Stark shift of iodostibine at 1 kV/cm

Treat iodostibine (SMILES [SbH2][I]) as a rigid rotor with principal axes a, b and c, ignoring nuclear spin. Its calculated dipole (B3LYP/def2-TZVPPD) is 2.12 D along the a axis and 0.2 D along the c axis. With no angular momentum about the field, a state is a function of the field's direction n = (x, y, z) in the frame (a, b, c). In GHz, with its rounded rotational constants, a coupling of 0.5034 per D·kV/cm and L = −i n×∇ on the unit sphere,

H = 86.3 L_x² + 1.053 L_y² + 1.052 L_z² − 1.07x − 0.1z.

Bound its lowest eigenvalue E, and how well 1 kV/cm orients the dipole. All claims are about this model, not about experiment.

Bounds, including derived ones and any figure marked "at least", are rounded outwards (lower ones down, upper ones up), and the field term's minimum is rounded down. Gaps and percentages come from the printed bounds.

The field term alone gives E ≥ −1.07467. To use the kinetic energy, take Barta's bound E ≥ min Hψ/ψ with ψ = exp(k·n). The linear part of this local energy is (2.105k_x − 1.07)x + (87.353k_z − 0.1)z, when k_y = 0, and the rest is −86.3(n×k)_x² − 1.053(n×k)_y² − 1.052(n×k)_z². Cancelling the linear part, with k ≈ (0.508, 0, 0.00114), proves E ≥ −0.273. The better choice k = (0.44, 0, 0.00114) has

Hψ/ψ ≈ −0.1438x − 0.00042z − 1×10⁻⁶ x² + 0.00106xz − 0.20378y² − 0.20386z².

Add 0.2039(x² + y² + z² − 1), which is zero, and complete the squares:

0.2039(x + 0.00259z − 0.3526)² + 0.0001206y² + 3.783×10⁻⁵ (z − 0.5957)² − 0.22927.

Done in exact fractions, this gives E ≥ −0.2293.

From above, k = (0.48, 0, 0.001) has |⟨n⟩| = coth 2|k| − 1/(2|k|) = 0.3019199, with |k| = 0.4800010, and energy (0.3019199/0.4800010)(1.0525·0.48² + 43.6765·0.001² − 1.07·0.48 − 0.1·0.001). Hence E ≤ −0.17055.

For a convergent ladder, keep the spherical harmonics up to J, and within the rest replace the field term by its minimum, about −1.07467. That lowers H and leaves only shell J + 1 coupled; higher shells lie above 1.052(J + 2)(J + 3) − 1.07467. At J = 0 the coupled levels solve E = −1.07²/[3(1.030 − E)] − 0.1²/[3(86.278 − E)], the rest of shell 1 lies at 86.277, and the bound is the least of all these.

J | lower | Ritz (upper) | gap/|E| | time
0 | −0.29 | 0 | 169% | 4 ms
1 | −0.1720 | −0.1679 | 2.4% | 6 ms
2 | −0.171252 | −0.171238 | 0.0082% | 6 ms
3 | −0.17125083 | −0.17125080 | 1.8×10⁻⁵% | 5 ms

So the exponentials miss E by 34% from below and 0.41% from above, and the ladder passes them at J = 1 and J = 2. Second-order perturbation theory, −(1.07²/2.105 + 0.1²/87.353)/3 = −0.1813, is too low by at least 0.010. Harmonic libration about the field, with quanta 1.504 and 1.962, gives half their sum less 1.07467, or 0.6583, too high by at least 0.82. Taken alone, the dipole along a gives [−0.17122, −0.17121] and the dipole along c gives [−3.8160×10⁻⁵, −3.8159×10⁻⁵]; their sum is not excluded.

E is concave in the field, and its slope against the relative field is −√(1.07² + 0.1²)⟨cos⟩, for the angle between dipole and field. At 0.99 and 1.01 kV/cm it is at least −0.168018 and −0.174511, against at most −0.17125 midway. So (−0.168018 + 0.17125)/0.01 ≤ √(1.07² + 0.1²)⟨cos⟩ ≤ (−0.17125 + 0.174511)/0.01, and for iodostibine ⟨cos⟩ lies in [0.3007, 0.3035]. The last Ritz state has ⟨n⟩ = (0.303, 0, 0.001), uncertified, for a dipole along (0.996, 0, 0.093). The next eigenvalue of this H, 2.105 above E without a field, lies in [2.203405, 2.203407] by the last row's matrices, which is 2.37465 to 2.37466 above it.

Gaps and ratios use the printed bounds unless stated. Intermediate decimals and uncertified values are each rounded from full precision. The comparisons with E use the table's best bounds, which are tighter than the worked exponentials'.